Weighted clusters for the spin-1/2 Heisenberg model on a four-coordinated hexagonal net, J = (1, 0.2)

Spins 1/2 sit on an infinite four-coordinated hexagonal net. Its 3D cell has six sites (A1 to A6), and A3(−1,−1,0) is A3 shifted by (−1,−1,0) cells. Each cell's twelve bonds form two symmetry classes:
class 1, J₁ = 1: A1–A3(−1,−1,0), A1–A5(−1,0,0), A2–A3, A2–A4, A4–A6(0,1,1), A5–A6 (making chains)
class 2, J₂ = 0.2: A1–A2, A1–A6, A2–A6(0,0,1), A3–A4(1,0,0), A3–A5, A4–A5(−1,0,1) (making chains)
H = Σ J Sᵢ·Sⱼ counts each bond once, with ħ = 1. Bound the ground-state energy per site, e.

Bounds are rounded outwards (lower ones down, upper ones up). Unless stated otherwise, gaps and percentages come from the printed numbers.

Let c₁, c₂ be the means of ⟨S·S⟩ over each class. Then e = c₁ + 0.2 c₂. Adding angular momenta shows 2c₁ ≥ −1 on a two-arm star (A1, A5(−1,0,0), A3(−1,−1,0)) and 2c₁ + c₂ ≥ −5/4 on a three-arm star (A1, A2, A5(−1,0,0), A3(−1,−1,0)). Multiplying by 0.3 and 0.2 and summing gives e ≥ −0.5500.

Any state bounds e from above. These repeat a unit along the given cell vectors, perhaps with commuting or disjoint gates on top, so that interval arithmetic can evaluate them on the infinite lattice.
optimized unit | repeated by | e ≤
18 unentangled spins | (2,1,0) (1,2,0) (0,0,1) | −0.275 + 10⁻⁶
18 spins with 36 commuting gates exp(−iθSᶻSᶻ), one a bond, in local axes | (2,1,0) (1,2,0) (0,0,1) | −0.4193
two 12-site clusters | (1,2,0) (1,0,0) (0,0,2) | −0.4307
two 12-site clusters joined by two 4-site gates | (1,2,−1) (1,0,1) (1,0,−1) | −0.4425

For Anderson's cluster bound, spread one cell's total couplings, 6 for c₁ and 1.2 for c₂, over the matching terms in a cluster, to make an operator W. Averaged over its symmetry copies, ⟨W⟩ = 6e in the ground state, so e ≥ λ/6 for its lowest eigenvalue λ. The weights can be tuned, and other terms added with weights that cancel over equivalent places, since neither changes that average. These are five of 46 clusters tried with tuned weights, each the best trade-off of bound and simplicity in its size range, except V, picked as a weaker contrast:
I, A1 with its four neighbours: A1, A2, A6, A5(−1,0,0), A3(−1,−1,0)
II, A1 with its four neighbours and two further sites: A1, A2, A6, A5(−1,0,0), A3(−1,−1,0), A6(−1,0,0), A2(−1,−1,0)
III, A1 with its four neighbours and six further sites: A1, A2, A6, A5(−1,0,0), A3(−1,−1,0), A3(−1,0,0), A5(−1,−1,0), A4, A4(0,−1,−1), A6(−1,0,0), A2(−1,−1,0)
IV, A1 with its four neighbours and eight further sites: A1, A2, A6, A5(−1,0,0), A3(−1,−1,0), A3(−1,0,0), A5(−1,−1,0), A4, A4(0,−1,−1), A3, A5, A6(−1,0,0), A2(−1,−1,0)
V, a class-2 bond with its six neighbours and five further sites: A1, A2, A4, A5(−1,0,0), A3(−1,0,0), A6, A6(0,0,1), A3, A3(−1,−1,0), A5, A4(0,−1,0), A4(0,0,−1), A5(−1,0,1)

The table has certified lower bounds on e, with the number of free weights in brackets. The gap is from a row's best bound to the best trial state's energy, relative to that energy's magnitude, 0.4425.
cluster | sites | bonds by class | equal weights | tuned weights | added pair terms | added four-site terms | gap | seconds
I | 5 | 2+2 | −0.5242 | none free | none free | none free | 18% | <0.1
II | 7 | 4+2 | −0.5498 | −0.5040 (1) | −0.5038 (2) | none free | 14% | <0.1
III | 11 | 6+6 | −0.5815 | −0.4904 (4) | −0.4800 (13) | −0.4794 (40) | 8.3% | 3
IV | 13 | 8+7 | −0.5258 | −0.4854 (6) | −0.4783 (21) | not run | 8.1% | 3
V | 13 | 6+9 | −0.6150 | −0.5164 (6) | −0.5064 (23) | not run | 14% | 4
On IV, tuned weights close 48% of the gap from −0.5258 and added pair terms 8.5%. The 11 sites of III beat the 13 of V by 0.027.

Number the sites of IV from 1 to 13. Each row's terms share its weight evenly.
for | terms | equal weight | mean in a ground state of that W | tuned weight
c₁ | 1–4, 1–5 | 1.5 | −0.380 | 3.81
c₁ | 2–8, 3–9 | 1.5 | −0.431 | 0.29
c₁ | 2–10, 3–11 | 1.5 | −0.555 | 0.26
c₁ | 4–12, 5–13 | 1.5 | −0.578 | 1.64
c₂ | 1–2, 1–3 | 12/35 | −0.027 | 0.7
c₂ | 4–6, 5–7 | 12/35 | −0.062 | 0.41
c₂ | 6–8, 7–9 | 12/35 | −0.547 | 0.08
c₂ | 10–11 | 6/35 | −0.120 | 0.01
Equal weights let c₁ be −0.578 on 4–12 but −0.380 on the equivalent 1–4. Tuning gives these two terms the weights 0.82 and 1.9, and both means become −0.461 in a mixture of the tuned W's lowest states. For total Sᶻ = 1/2, 3/2, 5/2, 7/2, 9/2, W's lowest levels are −2.9124, −2.9124, −2.9124, −2.6680, −2.3990, and no other sector goes below the least of them. With these rounded weights, interval Cholesky factorization proves W ≥ −2.9125, so e ≥ −0.4855. The table's −0.4854 comes from a separate certificate, with the weights tuned to seven decimals.

That optimum still tells apart operators that the lattice makes equivalent. Added terms equalize the sets (a), (b) and (c) in turn, each the best of up to four tried, using six of the 15 further free weights.
set | added terms | mean just before its turn | weight
(a) | S·S on 1–8, 1–9 | 0.059 | −0.459
(a) | S·S on 2–4, 3–5 | 0.094 | 0.131
(a) | S·S on 2–11, 3–10 | 0.024 | 0.002
(a) | S·S on 6–12, 7–13 | 0.153 | 0.326
(b) | S·S on 2–9, 3–8 | 0.012 | −0.11
(b) | S·S on 8–12, 9–13 | 0.128 | 0.11
(c) | S·S on 2–13, 3–12 | −0.141 | −0.158
(c) | S·S on 4–7, 5–6 | −0.060 | 0.157
(c) | S·S on 6–10, 7–11 | −0.090 | 0.001
The eight earlier weights are now 4.079, 0.063, 0.07, 1.788, 0.617, 0.557, 0.026, 0. With this rounding, W ≥ −2.8764, so e ≥ −0.4794, a gain of 0.0061. With unrounded weights, the three steps bring 62%, 20% and 18% of the gain. The table's −0.4783 comes from a separate certificate, with all 21 free weights tuned to seven decimals.

The best lower bound is the table's entry for IV with added pair terms, whose certificate isn't printed. So −0.4783 ≤ e ≤ −0.4425, which is 0.1675 to 0.2033 below the unentangled state's −0.275. Diagonalizing 18 sites with periods (2,1,0) (1,2,0) (0,0,1) gives an uncertified −0.4749.
uncertified mean | optimum of cluster IV | best trial state | difference × coefficient in e
c₁ | −0.4607 | −0.4383 | 0.0224
c₂ | −0.0876 | −0.0212 | 0.0133
The last column adds up to 0.0357, which differs from cluster IV's gap of 0.0358 owing to rounding.

Retuning cluster IV, without added terms, at other values of J₂ gives these bounds, beside its uncertified means:
J₂ | e ≥ | c₁ | c₂
−0.4 | −0.5160 | −0.45 | 0.16
−0.2 | −0.4868 | −0.46 | 0.13
0 | −0.4672 | −0.47 | 0.02
0.4 | −0.5155 | −0.44 | −0.18
0.6 | −0.5570 | −0.42 | −0.24
1 | −0.6724 | −0.33 | −0.34
Used as a trial state at another J₂, the original ground state has energy e + (c₂)(J₂ − 0.2), which can't be below that row's bound. Since e ≤ −0.4425, J₂ = 0.6 gives c₂ ≥ (−0.5570 + 0.4425)/0.4 ≥ −0.287 and J₂ = −0.2 gives c₂ ≤ (−0.4868 + 0.4425)/(−0.4) ≤ 0.111.